Weighted Anderson clusters for the spin-(3/2, ½, ½) Heisenberg trimerized chain

Each cell n ∈ ℤ has spins aₙ, bₙ and cₙ of lengths 3/2, ½ and ½ (ħ = 1), and

H = Σₙ [aₙ·bₙ + bₙ·cₙ + 0.5 cₙ·aₙ₊₁].

Bound the ground-state energy per cell, e, by sharing each coupling among its copies in a finite cluster, equally and then optimally.

Gaps and percentage ranges come from the printed, rounded bounds, and the ranges are rounded outwards (lower ends down, upper ends up).

If the translates of K add up to H, then e is at least K's lowest level. All bounds are verified and rounded outwards. On the consecutive sites a₁, b₁, c₁, a₂ (written a₁…a₂), equal shares give

K = a₁·b₁ + b₁·c₁ + (1/2) c₁·a₂.

For total spin 0, with a₁ + b₁ of length 1 or 2, the matrix is [[−2, √15/8], [√15/8, 3/4]]. The sectors of K begin at −(5 + 2√34)/8 ≈ −2.083 for total spin 0 (2 multiplets), −2.034 for 1 (4), −1.918 for 2 (4), −1.191 for 3 (3) and 1.375 for 4 (1). So e ≥ −2.083.

On b₁…c₂, equal shares give

K = a₂·b₂ + (1/2) (b₁·c₁ + b₂·c₂ + c₁·a₂).

The sectors of K begin at −1.913 for total spin ½ (4 multiplets), −2.0713 for 3/2 (6), −0.936 for 5/2 (4) and 1.375 for 7/2 (1). So e ≥ −2.072.

The lowest multiplet has ⟨b₁·c₁⟩ = −0.38 and ⟨b₂·c₂⟩ = −0.24. To first order, moving part of a positive coupling to a copy with a higher mean raises the level. Optimizing and rounding gives

K = a₂·b₂ + 0.3 b₁·c₁ + 0.7 b₂·c₂ + 0.5 c₁·a₂.

The sectors of K begin at −1.946 for total spin ½, −2.0601 for 3/2, −1.026 for 5/2 and 1.375 for 7/2. So e ≥ −2.061. This cluster's −2.060 in the table below uses the shares before rounding.

Matrix-product states of bond dimension χ give e ≤ −1.986 (χ = 2), −2.013 (χ = 4), −2.0220 (χ = 8), −2.0232 (χ = 16) and −2.0234 (χ = 32 to 48). For 10 of the 21 clusters tried, picked by their results, the table has the lower bound with equal shares, that level's total spin, and the bound with optimized shares. A gap is the distance to −2.0234 as a fraction of |e| ≈ 2.0234.

cluster | spins | states | equal shares | total spin | gap | optimized | gap | time
a₁…a₂ | 4 | 64 | −2.083 | 0 | 2.9% | −2.083 | 2.9% | 0.01 s
b₁…c₂ | 5 | 64 | −2.072 | 3/2 | 2.4% | −2.060 | 1.8% | 0.02 s
a₁…c₂ | 6 | 256 | −2.074 | 0 | 2.5% | −2.060 | 1.8% | 0.05 s
a₁…a₃ | 7 | 1024 | −2.037 | 3/2 | 0.67% | −2.036 | 0.62% | 0.07 s
b₁…c₃ | 8 | 1024 | −2.075 | 0 | 2.6% | −2.048 | 1.2% | 0.1 s
a₁…b₃ | 8 | 2048 | −2.059 | 1 | 1.8% | −2.035 | 0.57% | 0.2 s
c₁…a₄ | 8 | 2048 | −2.048 | 1 | 1.2% | −2.035 | 0.57% | 0.2 s
a₁…c₃ | 9 | 4096 | −2.045 | 3/2 | 1.1% | −2.0325 | 0.45% | 0.3 s
c₁…c₄ | 10 | 8192 | −2.054 | 1 | 1.5% | −2.03171 | 0.41% | 0.5 s
b₁…c₄ | 11 | 16384 | −2.060 | 3/2 | 1.8% | −2.0308 | 0.37% | 2 s

So −2.0308 ≤ e ≤ −2.0234. The lower bound comes from the row b₁…c₄, by a separate certificate that is not printed. The cluster b₁…c₃, which cuts a₁·b₁ on the left and c₃·a₄ on the right, leaves an optimized gap of 0.0246, which is 2.1 times the 0.0116 of a₁…b₃, which cuts c₀·a₁ on the left and b₃·c₃ on the right. On a₁…b₃ optimizing gains 0.024. With the rest kept equal, reweighting aₙ·bₙ and bₙ·cₙ alone recovers 99% of the unrounded gain; cₙ·aₙ₊₁ alone, under 0.1% (separate gains need not add up).

On b₁…c₄, the rounded shares below, listed from left to right, prove e ≥ −2.0309. This cluster's −2.0308 in the table above uses the shares before rounding. At the optimum, some state of the lowest level gives all copies of a term one mean. The means are uncertified.

term | copies' means at equal shares | new shares | common mean at the optimum | trial state
aₙ·bₙ | −1.21, −1.21, −1.17 | 0.39, 0.51, 0.1 | −1.186 | −1.186
bₙ·cₙ | −0.49, −0.21, −0.21, −0.31 | 0.02, 0.44, 0.48, 0.06 | −0.262 | −0.255
cₙ·aₙ₊₁ | −0.96, −1.20, −1.19 | 0.04, 0.26, 0.2 | −1.165 | −1.164

The classical energy is −1.375, so fluctuations deepen it by 47.1 to 47.7%. Linear spin-wave theory gives −1.9775, above [−2.0308, −2.0234].

With coupling J on cₙ·aₙ₊₁, the cluster b₁…c₂ has these rounded best shares. The upper bounds use χ ≤ 16.

J | equal-share bound | shares of bₙ·cₙ | e ≥ | e ≤
0.25 | −1.826 | 0.25, 0.75 | −1.773 | −1.740
0.75 | −2.359 | 0.42, 0.58 | −2.357 | −2.318
1 | −2.658 | 0.5, 0.5 | −2.658 | −2.619
1.5 | −3.271 | 0.6, 0.4 | −3.268 | −3.230